The Ising ferromagnet in a field on the diamond lattice, from its Lee–Yang zeros

The infinite diamond lattice has sites A and B in each cell (r₁,r₂,r₃). The bonds are A–B, A–B(−1,0,0), A–B(0,−1,0), A–B(0,0,−1) and their translates, where a bare letter means cell 0. Relative to all spins up, each bond of unlike spins has weight u = e^(−2βJ) = 2/5, and each down spin z = e^(−2βh) = 1/2. Bound p = lim (ln Z)/N per site.

Bounds, including that on the zeros' angle, are rounded outwards (lower ones down, upper ones up). Gaps come from the printed numbers.

By Lee and Yang all zeros lie at z = e^(iθ), so p is the mean of g(x) = ½ ln(1/4 + (1/2)x) over x = 2 − 2cos θ in [0, 4], and g's derivatives alternate in sign. The cluster expansion p = Σ bₖzᵏ gives cₖ = ⟨cos kθ⟩ = −k bₖ, and then ⟨x⟩ = 2 − 2c₁, ⟨x²⟩ = 6 − 8c₁ + 2c₂, and so on.

A cell has two sites of coordination 4, four bonds, no triangles and no four-rings. Expanding the density of down spins on Weitz's tree of self-avoiding walks gives:
b₁ = u⁴, so c₁ = −16/625
b₂ = 2u⁶ − (5/2)u⁸, so c₂ ≈ −0.01311
b₃ = 6u⁸ − 16u¹⁰ + (31/3)u¹², so c₃ ≈ −0.007283
b₄ = 22u¹⁰ − 91u¹² + 122u¹⁴ − (213/4)u¹⁶, so c₄ ≈ −0.004339
b₅ = 91u¹² − 512u¹⁴ + 1054u¹⁶ − 944u¹⁸ + (1556/5)u²⁰, so c₅ ≈ −0.002718
b₆ = 2u¹² + 396u¹⁴ − 2877u¹⁶ + (24200/3)u¹⁸ − 11058u²⁰ + 7442u²² − (11831/6)u²⁴, so c₆ ≈ −0.001837
The next cₖ are about −0.00129, −0.000925, −0.000680, −0.000510, −0.000387.

For k = 0, 1, …, the moments mₖ = ⟨xᵏ⟩ begin 1, 1282/625, 482702/78125, then about 20.6253, 72.2411, 260.180. The means of (4 − x)xᵏ begin 1218/625, 158298/78125, then about 4.08906, 10.2601, 28.7838. These means, and the rules and series below, use the unrounded cₖ.

A Gauss, Radau or Lobatto rule replaces the spectrum by a few weighted nodes with the same moments up to order K, fixing none, one or both ends of x's range as nodes. The others are the roots of a polynomial that is orthogonal under the weight which vanishes at those ends. The rule integrates a Hermite interpolant of g, whose remainder has one sign, so rules with a node at 0 give lower bounds and the others upper bounds.
K = 1: Lobatto gives (609/1250) g(0) + (641/1250) g(4) ≈ −0.338 + 0.208, so p ≥ −0.130.
   Gauss gives g(1282/625), so p ≤ 0.122.
K = 2: Radau gives 0.3190 g(0) + 0.6810 g(3.012) ≈ −0.2211 + 0.1917, so p ≥ −0.030.
   Radau gives 0.6583 g(1.040) + (873/2555) g(4) ≈ −0.086 + 0.139, so p ≤ 0.053.
K = 3: Lobatto gives 0.2362 g(0) + 0.5066 g(2.018) + 0.2572 g(4) ≈ −0.164 + 0.058 + 0.104, so p ≥ −0.002.
   Gauss, from the roots of x² − 4.034x + 2.096, gives 0.4878 g(0.6126) + 0.5122 g(3.421) ≈ −0.1430 + 0.1724, so p ≤ 0.030.
K = 4: Radau, from the roots of x² − 5.021x + 5.069, gives 0.1871 g(0) + 0.4018 g(1.400) + 0.4111 g(3.621) ≈ −0.1297 − 0.0103 + 0.1486, so p ≥ 0.008.
   Radau, from the roots of x² − 3.031x + 1.053, gives 0.3862 g(0.4003) + 0.4080 g(2.631) + 0.20583 g(4) ≈ −0.1541 + 0.0914 + 0.0835, so p ≤ 0.021.

Gaps are relative to the last row's midpoint, p ≈ 0.0148, and K = 9 is skipped.
K | p ≥ | p ≤ | gap/p
5 | 0.0122 | 0.0174 | 35%
6 | 0.0137 | 0.0160 | 16%
7 | 0.01435 | 0.01531 | 6.5%
8 | 0.01462 | 0.01505 | 2.9%
10 | 0.014790 | 0.014877 | 0.59%
11 | 0.014813 | 0.014854 | 0.28%
These rules and 11 exact moments took 2 s. Up to K = 3 the lower rules don't beat the trivial p ≥ 0. The cluster expansion begins with about 0.01280 + 0.001638 + 0.0003035 + 6.780×10⁻⁵ ≈ 0.01481. Over a range of z, until the bounds grow wide, K = 8 gives:
z | p ≥ | p ≤
1/10 | 0.002628 | 0.002629
1/4 | 0.006851 | 0.006853
1/2 | 0.01462 | 0.01505

The magnetization is M = ⟨(3/4)/(1/4 + (1/2)x)⟩. That function's derivatives have the opposite signs, so the K = 11 rules swap sides and give 0.96475 ≤ M ≤ 0.96570. The lowest node of the upper rule for p, x = 0.0709, proves that zeros come within 0.268 radians of z = 1.